Which parts of the repulsion open the window

Example 1: lithium acetylide, in 6-31G

Lithium acetylide (C₂HLi, SMILES [Li]C#C, with its heavy atoms numbered from the left). Its nuclei are fixed at these points, in Å:
Li 0 0 2.091
C2 0 0 0.25
C3 0 0 −0.959
H 0 0 −2.019
We keep 10 electrons in 26 localized RHF/6-31G orbitals, and freeze 6 core electrons. Filled in Hartree–Fock: 1 = σ(Li–C2), 2 = σ(C2–C3), 3 = πx(C2–C3), 4 = πy(C2–C3), 5 = σ(C3–H). Empty: 6 = sp(Li), 7 = px(Li), 8 = py(Li), 9 = σ*(Li–C2), 10 = σ*(C2–C3), 11 = πx*(C2–C3), 12 = πy*(C2–C3), 13 = σ*(C3–H). Outer (empty, and beyond the valence shells): 14–17 = s, px, py, pz on Li; 18–21 = s, px, py, pz on C2; 22–25 = s, px, py, pz on C3; 26 = s on H.

H is the Hamiltonian in these orbitals, defined by its integrals rounded to doubles, and E₀ is its lowest singlet energy, in this finite basis and not the continuum. Energies are in millihartree, measured from the Hartree–Fock energy, rounded to −83.66727 hartree. Hartree–Fock means the solution that our iterations reach, which need not be the lowest. Bounds are proved, rounding errors included, and other numbers are only computed. The bounds are rounded outwards, and the windows between them come from the printed numbers. A solve can stop short of its optimum, usually by under 0.1 millihartree, so two solves of the same program can differ slightly.

A lower bound L comes from a semidefinite program that writes H − L as a sum of squares, plus terms that vanish at this electron number and spin. The P, Q and G conditions supply the squares O†O in which O is a sum of terms a_p a_q (P), of terms a†_p a†_q (Q), or of terms a†_p a_q and a constant (G). The T2′ condition supplies (C + u)†(C + u) + (C + v)(C + v)†, whose three-body parts cancel. Here C is a sum of cubic terms a†_p a_q a_r, and u and v are sums of single annihilators. The T1 condition supplies C†C + CC† with C a sum of terms a_p a_q a_r. For a singlet, T1 and T2′ each split by the spin of C, into a doublet and a quartet part. The quartet part of T2′ has no u or v, so it is plain T2. The dual program minimizes the energy over one- and two-electron density matrices that give the vanishing terms a zero mean and no allowed square a negative one. No real state need have these relaxed density matrices. A square's mean is a quadratic form in its coefficients, so each condition says that this form's matrix has no negative eigenvalue. To write it, we normal-order the terms with respect to Hartree–Fock, and count distinct products of spin-orbital operators as orthonormal.

In the tables of lower bounds, each row adds its own conditions to P, Q and G. T2′ there means its doublet part. Some rows restrict the index triples pqr of C, but not u and v. Occupied means filled in Hartree–Fock, and outer orbitals are the empty ones beyond the valence shells. Before the bound comes the lowest eigenvalue of the added matrix at the relaxed density matrices of P, Q and G (in the last row, of T1 and the T2 quartet at those of T2′), in thousandths. A negative eigenvalue is a violation, and any above −0.05 is shown as 0. Upper bounds come from selected-CI trial states of up to about a million determinants. For each state we try two or more choices of orbitals and starting point, suggested by a rough solve with the whole T2′ doublet, and keep the most promising. The number in brackets after each upper bound is the state's second-order perturbation correction, which estimates how far the bound is from the truth, unless the search has missed a lower state. Where a second-order correction has too many terms to sum, we estimate it from a random sample of them.

Write H as its Hartree–Fock energy plus F + V, where F is the Fock operator and V the repulsion, both normal-ordered with respect to Hartree–Fock. Without V the lower bound would be exact: the orbital energies have a gap of 328, and for any chemical potential μ in that gap, F − μ(N̂ − N) is a sum of squares, where N̂ counts the electrons and N is their number. To see what makes it inexact we now alter H, and let E₀ be the lowest singlet energy of each altered Hamiltonian.

First we replace V by λV, to see how fast each window opens. Second order (MP2) gives E₀ ≈ −182.1 λ². From the second table on, the exponent is the power of λ that the window follows since the table before, wherever both windows exceed 0.02.

At λ = 0.2, second order gives −7.3, and E₀ ≤ −7.311 (0.00).
conditions | T2′ triples | lowest eigenvalue | E₀ ≥ | window
P, Q and G alone | 0 | – | −8.452 | 1.141
T1 | – | −0.4 | −8.101 | 0.790
T2′ with at most one outer index | 8788 | −0.7 | −7.350 | 0.039
T2′ in full | 17576 | −0.7 | −7.315 | 0.004
T2′, T1 and the T2 quartet | – | 0 | −7.315 | 0.004

At λ = 0.5, second order gives −45.5, and E₀ ≤ −46.595 (0.00).
conditions | T2′ triples | lowest eigenvalue | E₀ ≥ | window | exponent
P, Q and G alone | 0 | – | −54.831 | 8.236 | 2.2
T1 | – | −3.3 | −52.369 | 5.774 | 2.2
T2′ with at most one outer index | 8788 | −4.8 | −47.012 | 0.417 | 2.6
T2′ in full | 17576 | −5.3 | −46.658 | 0.063 | –
T2′, T1 and the T2 quartet | – | 0 | −46.658 | 0.063 | –

At λ = 0.75, second order gives −102.4, and E₀ ≤ −107.896 (−0.02).
conditions | T2′ triples | lowest eigenvalue | E₀ ≥ | window | exponent
P, Q and G alone | 0 | – | −129.609 | 21.713 | 2.4
T1 | – | −9.1 | −123.410 | 15.514 | 2.4
T2′ with at most one outer index | 8788 | −13.0 | −109.562 | 1.666 | 3.4
T2′ in full | 17576 | −14.3 | −108.289 | 0.393 | 4.5
T2′, T1 and the T2 quartet | – | 0 | −108.288 | 0.392 | 4.5

At λ = 1, second order gives −182.1, and E₀ ≤ −200.501 (−0.11).
conditions | T2′ triples | lowest eigenvalue | E₀ ≥ | window | exponent
P, Q and G alone | 0 | – | −246.889 | 46.388 | 2.6
T1 | – | −18.4 | −234.513 | 34.012 | 2.7
T2′ with at most one outer index | 8788 | −29.0 | −205.742 | 5.241 | 4.0
T2′ in full | 17576 | −31.4 | −202.194 | 1.693 | 5.1
T2′, T1 and the T2 quartet | – | 0 | −202.193 | 1.692 | 5.1

At λ = 1.3, second order gives −307.7, and E₀ ≤ −371.132 (−0.74).
conditions | T2′ triples | lowest eigenvalue | E₀ ≥ | window | exponent
P, Q and G alone | 0 | – | −471.880 | 100.748 | 3.0
T1 | – | −40.7 | −448.274 | 77.142 | 3.1
T2′ with at most one outer index | 8788 | −68.1 | −389.861 | 18.729 | 4.9
T2′ in full | 17576 | −72.4 | −380.173 | 9.041 | 6.4
T2′, T1 and the T2 quartet | – | −1.6 | −379.955 | 8.823 | 6.3

Now we go back to the true F and V, but keep only some classes of V's terms. The class (pq|rs) holds the terms that move one electron from q to p and another from s to r, and their adjoints, where f is a filled orbital and e an empty one.
- (fe|fe): double excitations.
- (fe|ef): exchange between a hole and a particle.
- (ff|ee): attraction between a hole and a particle.
- (ff|ff): scattering of two holes.
- (ee|ee): scattering of two particles.
- (ff|fe): a hole making a particle–hole pair.
- (ee|fe): a particle making a particle–hole pair.
We start from the double excitations alone. Each round tries adding each other class, and keeps the addition that leaves the narrowest T2′ window. We never keep the attraction without both kinds of scattering, which balance it. Before each result we give the first-order change in energy, from the previous trial state. The count of electrons is for the new trial state.

Round 1.
added | first-order change | electrons in empty orbitals | E₀ ≤ | with P, Q and G, ≥ | window | lowest T2′ eigenvalue | with T2′, ≥ | window
nothing, so (fe|fe) alone | – | 0.177 | −180.74 (−0.01) | −212.21 | 31.47 | −16.9 | −180.82 | 0.08
(fe|ef) | 90.4 | 0.083 | −124.50 (0.00) | −145.01 | 20.51 | −10.2 | −124.68 | 0.18
(ff|ee), (ff|ff) and (ee|ee) | −91.5 | 0.995 | −399.66 (−0.08) | −525.54 | 125.88 | −145.0 | −405.03 | 5.37
(ff|ff) | 47.9 | 0.108 | −145.30 (0.00) | −154.56 | 9.26 | −2.6 | −146.52 | 1.22
(ee|ee) | 53.3 | 0.105 | −141.94 (0.00) | −151.19 | 9.25 | −2.6 | −143.08 | 1.14
(ff|fe) | 0.0 | 0.213 | −191.77 (−0.05) | −243.05 | 51.28 | −28.7 | −192.88 | 1.11
(ee|fe) | 0.0 | 0.244 | −203.92 (−0.06) | −260.02 | 56.10 | −27.3 | −205.89 | 1.97
We add (fe|ef).

Round 2.
added | first-order change | electrons in empty orbitals | E₀ ≤ | with P, Q and G, ≥ | window | lowest T2′ eigenvalue | with T2′, ≥ | window
(ff|ee), (ff|ff) and (ee|ee) | −41.1 | 0.219 | −191.03 (−0.02) | −235.17 | 44.14 | −28.9 | −192.51 | 1.48
(ff|ff) | 22.5 | 0.058 | −106.31 (0.00) | −112.57 | 6.26 | −2.0 | −106.72 | 0.41
(ee|ee) | 24.7 | 0.057 | −104.67 (0.00) | −111.09 | 6.42 | −2.1 | −105.07 | 0.40
(ff|fe) | 0.0 | 0.092 | −128.36 (−0.02) | −156.35 | 27.99 | −12.4 | −128.83 | 0.47
(ee|fe) | 0.0 | 0.096 | −131.59 (−0.02) | −160.06 | 28.47 | −12.8 | −132.11 | 0.52
We add (ee|ee).

Round 3.
added | first-order change | electrons in empty orbitals | E₀ ≤ | with P, Q and G, ≥ | window | lowest T2′ eigenvalue | with T2′, ≥ | window
(ff|ee) and (ff|ff) | −44.9 | 0.219 | −191.03 (−0.02) | −235.17 | 44.14 | −28.9 | −192.51 | 1.48
(ff|ff) | 14.8 | 0.043 | −92.02 (0.00) | −94.60 | 2.58 | −0.9 | −92.43 | 0.41
(ff|fe) | 0.0 | 0.062 | −107.12 (−0.01) | −115.57 | 8.45 | −2.6 | −107.64 | 0.52
(ee|fe) | 0.0 | 0.063 | −108.89 (0.00) | −116.87 | 7.98 | −2.3 | −109.41 | 0.52
We add (ff|ff).

Round 4.
added | first-order change | electrons in empty orbitals | E₀ ≤ | with P, Q and G, ≥ | window | lowest T2′ eigenvalue | with T2′, ≥ | window
(ff|ee) | −45.3 | 0.219 | −191.03 (−0.02) | −235.17 | 44.14 | −28.9 | −192.51 | 1.48
(ff|fe) | 0.0 | 0.046 | −93.68 (0.00) | −97.09 | 3.41 | −1.1 | −94.21 | 0.53
(ee|fe) | 0.0 | 0.047 | −95.08 (0.00) | −98.48 | 3.40 | −1.0 | −95.63 | 0.55
We add (ff|fe).

Last, we sort V's terms by how local they are. Put each empty orbital with the filled orbital that it has the largest exchange integral with. That gives the domains {1, 6, 9, 14–18, 21}, {2, 10}, {3, 7, 11, 19, 23}, {4, 8, 12, 20, 24} and {5, 13, 22, 25, 26}, each with one pair of electrons. We keep all of F. The only terms that the last row lacks are those that transfer two electrons between domains.
terms kept | first-order change | electrons in empty orbitals | E₀ ≤ | with P, Q and G, ≥ | window | lowest T2′ eigenvalue | with T2′, ≥ | window
all four indices in one domain | – | 0.164 | −85.08 (0.00) | −85.29 | 0.21 | −1.6 | −85.09 | 0.01
also those that leave each electron in its own domain | 0.1 | 0.198 | −166.89 (0.00) | −173.05 | 6.16 | −13.2 | −167.31 | 0.42
also those that swap electrons between two domains | 12.0 | 0.234 | −169.41 (−0.01) | −188.68 | 19.27 | −13.8 | −170.13 | 0.72
also those that transfer one electron in all | −0.1 | 0.246 | −187.77 (−0.06) | −219.03 | 31.26 | −17.8 | −188.95 | 1.18

Example 2: lithium acetylide with its C3–H bond stretched to 1.45 Å, in 6-31G

The definitions and methods carry over from above, with every symbol now referring to this example.

Lithium acetylide (C₂HLi, SMILES [Li]C#C, with its heavy atoms numbered from the left), with its C3–H bond stretched from 1.06 to 1.45 Å. Its nuclei are fixed at these points, in Å:
Li 0 0 2.116
C2 0 0 0.274
C3 0 0 −0.935
H 0 0 −2.385
We keep 10 electrons in 26 localized RHF/6-31G orbitals, and freeze 6 core electrons. Filled in Hartree–Fock: 1 = σ(Li–C2), 2 = σ(C2–C3), 3 = πx(C2–C3), 4 = πy(C2–C3), 5 = σ(C3–H). Empty: 6 = sp(Li), 7 = px(Li), 8 = py(Li), 9 = σ*(Li–C2), 10 = σ*(C2–C3), 11 = πx*(C2–C3), 12 = πy*(C2–C3), 13 = σ*(C3–H). Outer (empty, and beyond the valence shells): 14–17 = s, px, py, pz on Li; 18–21 = s, px, py, pz on C2; 22–25 = s, px, py, pz on C3; 26 = s on H.

Energies are in millihartree, measured from the Hartree–Fock energy, rounded to −83.60175 hartree.

In the tables of lower bounds, each row adds its own conditions to P, Q and G. Before the bound comes the lowest eigenvalue of the added matrix at the relaxed density matrices of P, Q and G, in thousandths.

Write H as its Hartree–Fock energy plus F + V, where F is the Fock operator and V the repulsion, both normal-ordered with respect to Hartree–Fock. Without V the lower bound would be exact: the orbital energies have a gap of 330, and for any chemical potential μ in that gap, F − μ(N̂ − N) is a sum of squares, where N̂ counts the electrons and N is their number.

First we replace V by λV, to see how fast each window opens. Second order (MP2) gives E₀ ≈ −193.9 λ².

At λ = 0.3, second order gives −17.5, and E₀ ≤ −17.616 (0.00).
conditions | T2′ triples | lowest eigenvalue | E₀ ≥ | window
P, Q and G alone | 0 | – | −20.448 | 2.832
T2 quartet | – | −0.8 | −18.882 | 1.266
T2′ with q and r occupied | 650 | −0.8 | −18.556 | 0.940
T2′ in full | 17576 | −2.0 | −17.626 | 0.010

At λ = 0.5, second order gives −48.5, and E₀ ≤ −49.735 (0.00).
conditions | T2′ triples | lowest eigenvalue | E₀ ≥ | window | exponent
P, Q and G alone | 0 | – | −58.518 | 8.783 | 2.2
T2 quartet | – | −2.7 | −54.012 | 4.277 | 2.4
T2′ with q and r occupied | 650 | −2.6 | −53.566 | 3.831 | 2.8
T2′ in full | 17576 | −6.3 | −49.808 | 0.073 | –

At λ = 0.8, second order gives −124.1, and E₀ ≤ −132.727 (−0.03).
conditions | T2′ triples | lowest eigenvalue | E₀ ≥ | window | exponent
P, Q and G alone | 0 | – | −160.331 | 27.604 | 2.4
T2 quartet | – | −8.7 | −148.124 | 15.397 | 2.7
T2′ with q and r occupied | 650 | −9.1 | −148.973 | 16.246 | 3.1
T2′ in full | 17576 | −20.4 | −133.375 | 0.648 | 4.6

At λ = 1, second order gives −193.9, and E₀ ≤ −216.520 (−0.13).
conditions | T2′ triples | lowest eigenvalue | E₀ ≥ | window | exponent
P, Q and G alone | 0 | – | −267.087 | 50.567 | 2.7
T2 quartet | – | −15.5 | −247.875 | 31.355 | 3.2
T2′ with q and r occupied | 650 | −17.9 | −251.382 | 34.862 | 3.4
T2′ in full | 17576 | −38.8 | −218.623 | 2.103 | 5.3

At λ = 1.25, second order gives −303.0, and E₀ ≤ −367.715 (−0.74).
conditions | T2′ triples | lowest eigenvalue | E₀ ≥ | window | exponent
P, Q and G alone | 0 | – | −466.440 | 98.725 | 3.0
T2 quartet | – | −30.5 | −439.825 | 72.110 | 3.7
T2′ with q and r occupied | 650 | −36.3 | −448.335 | 80.620 | 3.8
T2′ in full | 17576 | −77.3 | −376.501 | 8.786 | 6.4

Now we go back to the true F and V, but keep only some classes of V's terms.
We start from the double excitations alone.

Round 1.
added | first-order change | electrons in empty orbitals | E₀ ≤ | with P, Q and G, ≥ | window | lowest T2′ eigenvalue | with T2′, ≥ | window
nothing, so (fe|fe) alone | – | 0.197 | −192.22 (−0.01) | −225.80 | 33.58 | −18.4 | −192.33 | 0.11
(fe|ef) | 100.1 | 0.091 | −130.74 (0.00) | −152.02 | 21.28 | −10.9 | −130.95 | 0.21
(ff|ee), (ff|ff) and (ee|ee) | −100.9 | 1.189 | −444.73 (−0.09) | −596.69 | 151.96 | −180.4 | −452.95 | 8.22
(ff|ff) | 52.9 | 0.119 | −153.56 (0.00) | −163.46 | 9.90 | −2.9 | −154.99 | 1.43
(ee|ee) | 59.9 | 0.115 | −149.35 (0.00) | −159.01 | 9.66 | −2.9 | −150.68 | 1.33
(ff|fe) | 0.0 | 0.240 | −205.02 (−0.08) | −264.76 | 59.74 | −36.9 | −206.50 | 1.48
(ee|fe) | 0.0 | 0.280 | −219.70 (−0.09) | −285.85 | 66.15 | −35.6 | −222.56 | 2.86
We add (fe|ef).

Round 2.
added | first-order change | electrons in empty orbitals | E₀ ≤ | with P, Q and G, ≥ | window | lowest T2′ eigenvalue | with T2′, ≥ | window
(ff|ee), (ff|ff) and (ee|ee) | −44.5 | 0.259 | −205.49 (−0.02) | −253.18 | 47.69 | −34.7 | −207.27 | 1.78
(ff|ff) | 24.4 | 0.063 | −111.22 (0.00) | −117.72 | 6.50 | −2.2 | −111.70 | 0.48
(ee|ee) | 27.4 | 0.062 | −109.05 (0.00) | −115.55 | 6.50 | −2.2 | −109.51 | 0.46
(ff|fe) | 0.0 | 0.101 | −134.99 (−0.02) | −165.28 | 30.29 | −14.6 | −135.53 | 0.54
(ee|fe) | 0.0 | 0.107 | −138.80 (−0.02) | −169.70 | 30.90 | −14.6 | −139.44 | 0.64
We add (ee|ee).

Round 3.
added | first-order change | electrons in empty orbitals | E₀ ≤ | with P, Q and G, ≥ | window | lowest T2′ eigenvalue | with T2′, ≥ | window
(ff|ee) and (ff|ff) | −48.1 | 0.259 | −205.49 (−0.02) | −253.18 | 47.69 | −34.7 | −207.27 | 1.78
(ff|ff) | 15.7 | 0.046 | −95.73 (0.00) | −98.39 | 2.66 | −1.0 | −96.20 | 0.47
(ff|fe) | 0.0 | 0.067 | −111.70 (−0.01) | −120.47 | 8.77 | −2.9 | −112.29 | 0.59
(ee|fe) | 0.0 | 0.069 | −113.78 (−0.01) | −122.06 | 8.28 | −2.6 | −114.38 | 0.60
We add (ff|ff).

Last, we sort V's terms by how local they are. Put each empty orbital with the filled orbital that it has the largest exchange integral with. That gives the domains {1, 6, 9, 14–18, 21}, {2, 10}, {3, 7, 11, 19, 23}, {4, 8, 12, 20, 24} and {5, 13, 22, 25, 26}, each with one pair of electrons.
terms kept | first-order change | electrons in empty orbitals | E₀ ≤ | with P, Q and G, ≥ | window | lowest T2′ eigenvalue | with T2′, ≥ | window
all four indices in one domain | – | 0.200 | −96.64 (0.00) | −96.88 | 0.24 | −1.5 | −96.66 | 0.02
also those that leave each electron in its own domain | 0.1 | 0.232 | −179.63 (0.00) | −186.31 | 6.68 | −17.4 | −180.08 | 0.45
also those that swap electrons between two domains | 12.2 | 0.281 | −183.87 (−0.01) | −205.91 | 22.04 | −18.2 | −184.73 | 0.86
also those that transfer one electron in all | 0.5 | 0.292 | −203.38 (−0.06) | −237.55 | 34.17 | −22.9 | −204.84 | 1.46